A two-dimensional exciton moving across a magnetic field

An electron and a hole with mass ratio m_h/m_e = 1.5 have pseudomomentum K = 1 across a field B = 4, which puts their guiding centres K/B = 0.25 apart. In units with reduced mass and Coulomb coupling 1, their relative motion has H = ½(p + A)² + 1.92(x − 0.25)² + 1.92y² − 1/r, with A = (−0.4y, 0.4x). Enclose E, the lowest level, in the 2D continuum.

Bounds, including intermediate ones, are rounded outwards (lower ones down, upper ones up). Gaps and percentages come from the printed numbers.

Expanded, H = H₀ − 1/r with H₀ = ½p² + 2r² − 0.96x + 0.4L_z + 0.12. Its normal modes have Ω⁴ − 8.32Ω² + 14.7456 = 0, or Ω = 1.6 and 2.4. So its spectrum starts at E₀ = 2.

By the diamagnetic inequality, 0.43(p + A)² − 1/r ≥ −2/0.86. The rest of H is at least 0.735, so E ≥ −1.591. Giving 0.42p² to the attraction puts its level n = 1/2 at −2/0.84. Then H₀ − 0.42p² has Ω⁴ − 1.6Ω² + 0.2304 = 0, or Ω = 0.4 and 1.2; and a classical minimum of −0.0336, so it's at least 0.766. Together, E ≥ −1.615. From above, the trial function e^(−λr) with n, m = 1/2, 0 has ⟨H⟩ = 0.5λ² − 2λ + 0.12 + 3/λ², and λ = 2.4 gives E ≤ −1.279.

To prove E ≥ ε, show that H − ε has no negative eigenvalue. For a share t of the kinetic energy, write H − ε = [t(p² + λ²)/2 − 1/r] + W. The bracket is diagonal in the Sturmians, which are Coulomb functions with the common exponent λ and ⟨1/r⟩ = 1. Its entries are tλn − 1, with n = radial nodes + |m| + ½, so only the first few are negative. If W ≥ 0, then W ≥ WP(PWP)⁻¹PW for any projector P (Aronszajn), and with P on a few Sturmians that leaves a finite matrix. For one function φ, with w = ⟨s, Wφ⟩ on each Sturmian s, the determinant changes sign, so that one negative eigenvalue is lifted, if ⟨φ, Wφ⟩ + Σw²/(tλn − 1) < 0. Sturmians left out of a table have w = 0.

Take t = 0.589, λ = 3 and ε = −1.378. Then H₀ − 0.2945p² has Ω⁴ − 3.608Ω² + 2.20226 = 0, or Ω = 0.88219 and 1.6822; and a classical minimum of −0.0076205, so it's at least 1.2745. That is at least ε + tλ²/2 = 1.2725, so W ≥ 0. For the single Sturmian φ with n, m = 1/2, 0, which L_z annihilates,
  Wφ = [0.6165/r − 3.002 + 2r² − 0.96x]φ.
The table has each operator's element between s and φ at λ = 1. By scaling, w is their sum with the weights −3.002/3 ≈ −1.0007, 2/3³ ≈ 0.074074 and −0.96/3² ≈ −0.10667, plus 0.6165 for s = φ.
s (n, m) | overlap | r² | x | w | tλn − 1 | w²/(tλn − 1)
1/2, 0 | 1/2 | 3/4 | 0 | 0.1717 | −0.1165 | −0.2531
3/2, 0 | −1/2 | −9/4 | 0 | 0.3337 | 1.6505 | 0.06747
3/2, 1 | 0 | 0 | 3√2/8 | −0.05657 | 1.6505 | 0.001939
3/2, −1 | 0 | 0 | 3√2/8 | −0.05657 | 1.6505 | 0.001939
5/2, 0 | 0 | 9/4 | 0 | 0.1667 | 3.4175 | 0.008131
5/2, 1 | 0 | 0 | −√6/8 | 0.03266 | 3.4175 | 3.1e-4
5/2, −1 | 0 | 0 | −√6/8 | 0.03266 | 3.4175 | 3.1e-4
7/2, 0 | 0 | −3/4 | 0 | −0.05556 | 5.1845 | 6.0e-4
The last column and ⟨φ, Wφ⟩ = 0.1717 add up to −7.0e-4 < 0. That lifts the bracket's only negative entry, so E ≥ −1.378.

Now P takes all Sturmians with n ≤ N. The upper bound is Rayleigh–Ritz's in the same shells, with its own λ, and both are checked in interval arithmetic.
N | functions | λ | t | lower | upper | gap/binding | seconds, given λ
1/2 | 1 | 2.8 | 0.649 | −1.374 | −1.279 | 0.028 | 0.02
3/2 | 4 | 4 | 0.369 | −1.3685 | −1.346 | 0.0067 | 0.02
5/2 | 9 | 5 | 0.2478 | −1.3659 | −1.3595 | 0.0019 | 0.03
9/2 | 25 | 5 | 0.2477 | −1.36398 | −1.36374 | 7.1e-5 | 0.04
13/2 | 49 | 6 | 0.1765 | −1.363861 | −1.3638425 | 5.5e-6 | 0.06
19/2 | 100 | 6 | 0.17 | −1.363846996 | −1.363846916 | 2.4e-8 | 0.03
The binding energy obeys 3.363846916 ≤ E₀ − E ≤ 3.363846996, and relative gaps use its lower end. The earlier lower bounds fall short of the best upper one by 6.8% (diamagnetic inequality), 7.5% (shared kinetic energy) and 0.42% (one-function projection).

Perturbation theory from −2 adds 0.87 at first order, and −159/256 (|m| = 0) and −0.0756 (|m| = 1) at second order. Its total, −1.827, is below the best lower bound by 14% of the binding energy.

Keeping only the lowest angular momenta, at N = 9/2 and the same λ, with t searched afresh:
max abs(m) | its weight in ψ at N = 19/2 (uncertified) | lower | upper
0 | 0.9940 | −1.3675 | −1.339
1 | 0.0059 | −1.36403 | −1.36359
2 | 2.5e-5 | −1.36398 | −1.36374
3 | 1.2e-7 | −1.36398 | −1.36374

The best Ritz function's moments (uncertified), with the first trial's in brackets, are ⟨1/r⟩ ≈ 4.64 (4.80), ⟨x²⟩ ≈ 0.116 (0.130), ⟨y²⟩ ≈ 0.112 (0.130), ⟨x⟩ ≈ 0.0511 (0) and ⟨L_z⟩ ≈ −0.00116 (0).

Varying m_h/m_e, which leaves E₀ the same:
m_h/m_e | binding at least | at most
1.25 | 3.3615 | 3.3618
1.5 | 3.3638 | 3.3639
2 | 3.3694 | 3.3698
5 | 3.3990 | 3.3991

The lowest level of H + gx is concave in g, and its slope is the mean ⟨x⟩. So the chords between lower bounds at ±g and E ≤ −1.363846916 enclose that mean.
g | lower at g | lower at −g | mean ≥ | ≤
0.3 | −1.350989071 | −1.381709214 | 0.042 | 0.060
0.03 | −1.362339338 | −1.365404634 | 0.0502 | 0.0520
0.003 | −1.363693984 | −1.364000507 | 0.05097 | 0.05120
The exciton's velocity is dE/dK = 0.96·(0.25 − ⟨x⟩), so 0.19084 ≤ dE/dK ≤ 0.19107, against 0.24 without the field.